An exotic atom with one τ⁻, one p̄, one K⁻ and one π⁻ around a charge 8

One τ⁻, one p̄, one K⁻ and one π⁻, with masses rounded to 13, 6.7, 7/2 and 1, move in the continuum around a fixed point charge, with Coulomb forces alone: H = Σ (pᵢ²/(2mᵢ) − 8/rᵢ) + Σ 1/rᵢⱼ. Bound the lowest energy E.

Final and intermediate bounds are rounded outwards (lower ones down, upper ones up). Gaps come from the printed bounds.

1. No repulsion. The 1s orbitals have exponents 104, 53.6, 28 and 8 and energies −416, −214.4, −112 and −32, so E ≥ −416 − 214.4 − 112 − 32 = −774.4.

2. Pair projections. By Cauchy–Schwarz, 1/rᵢⱼ is at least 1/⟨rᵢⱼ⟩ times the projector on both being in 1s. For 1s exponents a and b, ⟨r⟩ = 3/(2a) + 3/(2b) − (3a² + 7ab + 3b²)/(2(a + b)³). With lengths in units of 1/8:
τ⁻p̄: ⟨r⟩ = 3/26 + 3/13.4 − (3·13² + 7·13·6.7 + 3·6.7²)/(2·19.7³) ≤ 0.2575, and 8/0.2575 ≥ 31.06
τ⁻K⁻: ⟨r⟩ = 3/26 + 3/7 − (3·13² + 7·13·(7/2) + 3·(7/2)²)/(2·(33/2)³) ≤ 0.4480, and 8/0.4480 ≥ 17.85
τ⁻π⁻: ⟨r⟩ = 3/26 + 3/2 − (3·13² + 7·13 + 3·1²)/(2·14³) ≤ 1.506, and 8/1.506 ≥ 5.31
p̄K⁻: ⟨r⟩ = 3/13.4 + 3/7 − (3·6.7² + 7·6.7·(7/2) + 3·(7/2)²)/(2·10.2³) ≤ 0.4944, and 8/0.4944 ≥ 16.18
p̄π⁻: ⟨r⟩ = 3/13.4 + 3/2 − (3·6.7² + 7·6.7 + 3·1²)/(2·7.7³) ≤ 1.522, and 8/1.522 ≥ 5.25
K⁻π⁻: ⟨r⟩ = 3/7 + 3/2 − (3·(7/2)² + 7·(7/2) + 3·1²)/(2·(9/2)³) ≤ 1.577, and 8/1.577 ≥ 5.07
Leaving 1s costs at least 312 for τ⁻, 160.8 for p̄, 84 for K⁻ and 24 for π⁻. The projectors commute, so it's enough to list the extra energy by how many of each species stay in 1s:
(1, 1, 1, 1): 31.06 + 17.85 + 5.31 + 16.18 + 5.25 + 5.07 = 80.72
(1, 1, 1, 0): 24 + 31.06 + 17.85 + 16.18 = 89.09
(1, 1, 0, 1): 84 + 31.06 + 5.31 + 5.25 = 125.62
(1, 0, 1, 1): 160.8 + 17.85 + 5.31 + 5.07 = 189.03
(0, 1, 1, 1): 312 + 16.18 + 5.25 + 5.07 = 338.5
In all other cases the excitations alone cost more than the first row. The least is at (1, 1, 1, 1), so E ≥ −774.4 + 80.72 ≥ −693.7.

3. A trial state. The orbital e^(−ar) has ⟨p²⟩ = a² and ⟨1/r⟩ = a, and repels e^(−br) by ab(a² + 3ab + b²)/(a + b)³. Use e^(−102r) for τ⁻, e^(−50r) for p̄, e^(−23r) for K⁻ and e^(−5r) for π⁻.
τ⁻: 102²/26 − 8·102 ≤ −415.8
p̄: 50²/13.4 − 8·50 ≤ −213.4
K⁻: 23²/7 − 8·23 ≤ −108.4
π⁻: 5²/2 − 8·5 = −27.5
τ⁻p̄: ⟨1/r⟩ = 102·50·(102² + 3·102·50 + 50²)/152³ ≤ 40.96
τ⁻K⁻: ⟨1/r⟩ = 102·23·(102² + 3·102·23 + 23²)/125³ ≤ 21.59
τ⁻π⁻: ⟨1/r⟩ = 102·5·(102² + 3·102·5 + 5²)/107³ ≤ 4.98
p̄K⁻: ⟨1/r⟩ = 50·23·(50² + 3·50·23 + 23²)/73³ ≤ 19.16
p̄π⁻: ⟨1/r⟩ = 50·5·(50² + 3·50·5 + 5²)/55³ ≤ 4.93
K⁻π⁻: ⟨1/r⟩ = 23·5·(23² + 3·23·5 + 5²)/28³ ≤ 4.71
E ≤ −415.8 − 213.4 − 108.4 − 27.5 + 40.96 + 21.59 + 4.98 + 19.16 + 4.93 + 4.71 ≤ −668.7.

Result: −693.7 ≤ E ≤ −668.7. The gap is 23.7% of the trial energy's rise above step 1, 105.7. The trial orbitals correspond to charges of about 7.85 for τ⁻, 7.46 for p̄, 6.57 for K⁻ and 5.00 for π⁻.

Second case. One τ⁻, one p̄, one K⁻ and one π⁻, with masses rounded to 13, 6.7, 7/2 and 1, move in the continuum around a fixed point charge, with Coulomb forces alone: H = Σ (pᵢ²/(2mᵢ) − 12/rᵢ) + Σ 1/rᵢⱼ.

1. No repulsion. The 1s orbitals have exponents 156, 80.4, 42 and 12 and energies −936, −482.4, −252 and −72, so E ≥ −936 − 482.4 − 252 − 72 = −1742.4.

2. Pair projections. With lengths in units of 1/12:
τ⁻p̄: ⟨r⟩ = 3/26 + 3/13.4 − (3·13² + 7·13·6.7 + 3·6.7²)/(2·19.7³) ≤ 0.2575, and 12/0.2575 ≥ 46.60
τ⁻K⁻: ⟨r⟩ = 3/26 + 3/7 − (3·13² + 7·13·(7/2) + 3·(7/2)²)/(2·(33/2)³) ≤ 0.4480, and 12/0.4480 ≥ 26.78
τ⁻π⁻: ⟨r⟩ = 3/26 + 3/2 − (3·13² + 7·13 + 3·1²)/(2·14³) ≤ 1.506, and 12/1.506 ≥ 7.96
p̄K⁻: ⟨r⟩ = 3/13.4 + 3/7 − (3·6.7² + 7·6.7·(7/2) + 3·(7/2)²)/(2·10.2³) ≤ 0.4944, and 12/0.4944 ≥ 24.27
p̄π⁻: ⟨r⟩ = 3/13.4 + 3/2 − (3·6.7² + 7·6.7 + 3·1²)/(2·7.7³) ≤ 1.522, and 12/1.522 ≥ 7.88
K⁻π⁻: ⟨r⟩ = 3/7 + 3/2 − (3·(7/2)² + 7·(7/2) + 3·1²)/(2·(9/2)³) ≤ 1.577, and 12/1.577 ≥ 7.60
Leaving 1s costs at least 702 for τ⁻, 361.8 for p̄, 189 for K⁻ and 54 for π⁻.
(1, 1, 1, 1): 46.60 + 26.78 + 7.96 + 24.27 + 7.88 + 7.60 = 121.09
(1, 1, 1, 0): 54 + 46.60 + 26.78 + 24.27 = 151.65
(1, 1, 0, 1): 189 + 46.60 + 7.96 + 7.88 = 251.44
(1, 0, 1, 1): 361.8 + 26.78 + 7.96 + 7.60 = 404.14
(0, 1, 1, 1): 702 + 24.27 + 7.88 + 7.60 = 741.75
In all other cases the excitations alone cost more than the first row. The least is at (1, 1, 1, 1), so E ≥ −1742.4 + 121.09 ≥ −1621.4.

3. A trial state. Use e^(−154r) for τ⁻, e^(−76r) for p̄, e^(−37r) for K⁻ and e^(−9r) for π⁻.
τ⁻: 154²/26 − 12·154 ≤ −935.8
p̄: 76²/13.4 − 12·76 ≤ −480.9
K⁻: 37²/7 − 12·37 ≤ −248.4
π⁻: 9²/2 − 12·9 = −67.5
τ⁻p̄: ⟨1/r⟩ = 154·76·(154² + 3·154·76 + 76²)/230³ ≤ 62.15
τ⁻K⁻: ⟨1/r⟩ = 154·37·(154² + 3·154·37 + 37²)/191³ ≤ 34.50
τ⁻π⁻: ⟨1/r⟩ = 154·9·(154² + 3·154·9 + 9²)/163³ ≤ 8.95
p̄K⁻: ⟨1/r⟩ = 76·37·(76² + 3·76·37 + 37²)/113³ ≤ 30.37
p̄π⁻: ⟨1/r⟩ = 76·9·(76² + 3·76·9 + 9²)/85³ ≤ 8.81
K⁻π⁻: ⟨1/r⟩ = 37·9·(37² + 3·37·9 + 9²)/46³ ≤ 8.38
E ≤ −935.8 − 480.9 − 248.4 − 67.5 + 62.15 + 34.50 + 8.95 + 30.37 + 8.81 + 8.38 ≤ −1579.4.

Result: −1621.4 ≤ E ≤ −1579.4. The gap is 25.8% of the trial energy's rise above step 1, 163. The trial orbitals correspond to charges of about 11.8 for τ⁻, 11.3 for p̄, 10.6 for K⁻ and 9.00 for π⁻.

Third case. One τ⁻, one p̄, one K⁻ and one π⁻, with masses rounded to 13, 6.7, 7/2 and 1, move in the continuum around a fixed point charge, with Coulomb forces alone: H = Σ (pᵢ²/(2mᵢ) − 20/rᵢ) + Σ 1/rᵢⱼ.

1. No repulsion. The 1s orbitals have exponents 260, 134, 70 and 20 and energies −2600, −1340, −700 and −200, so E ≥ −2600 − 1340 − 700 − 200 = −4840.

2. Pair projections. With lengths in units of 1/20:
τ⁻p̄: ⟨r⟩ = 3/26 + 3/13.4 − (3·13² + 7·13·6.7 + 3·6.7²)/(2·19.7³) ≤ 0.2575, and 20/0.2575 ≥ 77.66
τ⁻K⁻: ⟨r⟩ = 3/26 + 3/7 − (3·13² + 7·13·(7/2) + 3·(7/2)²)/(2·(33/2)³) ≤ 0.4480, and 20/0.4480 ≥ 44.64
τ⁻π⁻: ⟨r⟩ = 3/26 + 3/2 − (3·13² + 7·13 + 3·1²)/(2·14³) ≤ 1.506, and 20/1.506 ≥ 13.28
p̄K⁻: ⟨r⟩ = 3/13.4 + 3/7 − (3·6.7² + 7·6.7·(7/2) + 3·(7/2)²)/(2·10.2³) ≤ 0.4944, and 20/0.4944 ≥ 40.45
p̄π⁻: ⟨r⟩ = 3/13.4 + 3/2 − (3·6.7² + 7·6.7 + 3·1²)/(2·7.7³) ≤ 1.522, and 20/1.522 ≥ 13.14
K⁻π⁻: ⟨r⟩ = 3/7 + 3/2 − (3·(7/2)² + 7·(7/2) + 3·1²)/(2·(9/2)³) ≤ 1.577, and 20/1.577 ≥ 12.68
Leaving 1s costs at least 1950 for τ⁻, 1005 for p̄, 525 for K⁻ and 150 for π⁻.
(1, 1, 1, 1): 77.66 + 44.64 + 13.28 + 40.45 + 13.14 + 12.68 = 201.85
(1, 1, 1, 0): 150 + 77.66 + 44.64 + 40.45 = 312.75
(1, 1, 0, 1): 525 + 77.66 + 13.28 + 13.14 = 629.08
(1, 0, 1, 1): 1005 + 44.64 + 13.28 + 12.68 = 1075.6
(0, 1, 1, 1): 1950 + 40.45 + 13.14 + 12.68 = 2016.27
In all other cases the excitations alone cost more than the first row. The least is at (1, 1, 1, 1), so E ≥ −4840 + 201.85 ≥ −4638.2.

3. A trial state. Use e^(−260r) for τ⁻, e^(−130r) for p̄, e^(−65r) for K⁻ and e^(−17r) for π⁻.
τ⁻: 260²/26 − 20·260 = −2600
p̄: 130²/13.4 − 20·130 ≤ −1338.8
K⁻: 65²/7 − 20·65 ≤ −696.4
π⁻: 17²/2 − 20·17 = −195.5
τ⁻p̄: ⟨1/r⟩ = 260·130·(260² + 3·260·130 + 130²)/390³ ≤ 105.93
τ⁻K⁻: ⟨1/r⟩ = 260·65·(260² + 3·260·65 + 65²)/325³ = 60.32
τ⁻π⁻: ⟨1/r⟩ = 260·17·(260² + 3·260·17 + 17²)/277³ ≤ 16.88
p̄K⁻: ⟨1/r⟩ = 130·65·(130² + 3·130·65 + 65²)/195³ ≤ 52.97
p̄π⁻: ⟨1/r⟩ = 130·17·(130² + 3·130·17 + 17²)/147³ ≤ 16.58
K⁻π⁻: ⟨1/r⟩ = 65·17·(65² + 3·65·17 + 17²)/82³ ≤ 15.70
E ≤ −2600 − 1338.8 − 696.4 − 195.5 + 105.93 + 60.32 + 16.88 + 52.97 + 16.58 + 15.70 ≤ −4562.3.

Result: −4638.2 ≤ E ≤ −4562.3. The gap is 27.3% of the trial energy's rise above step 1, 277.7. The trial orbitals correspond to charges of about 20.0 for τ⁻, 19.4 for p̄, 18.6 for K⁻ and 17.0 for π⁻.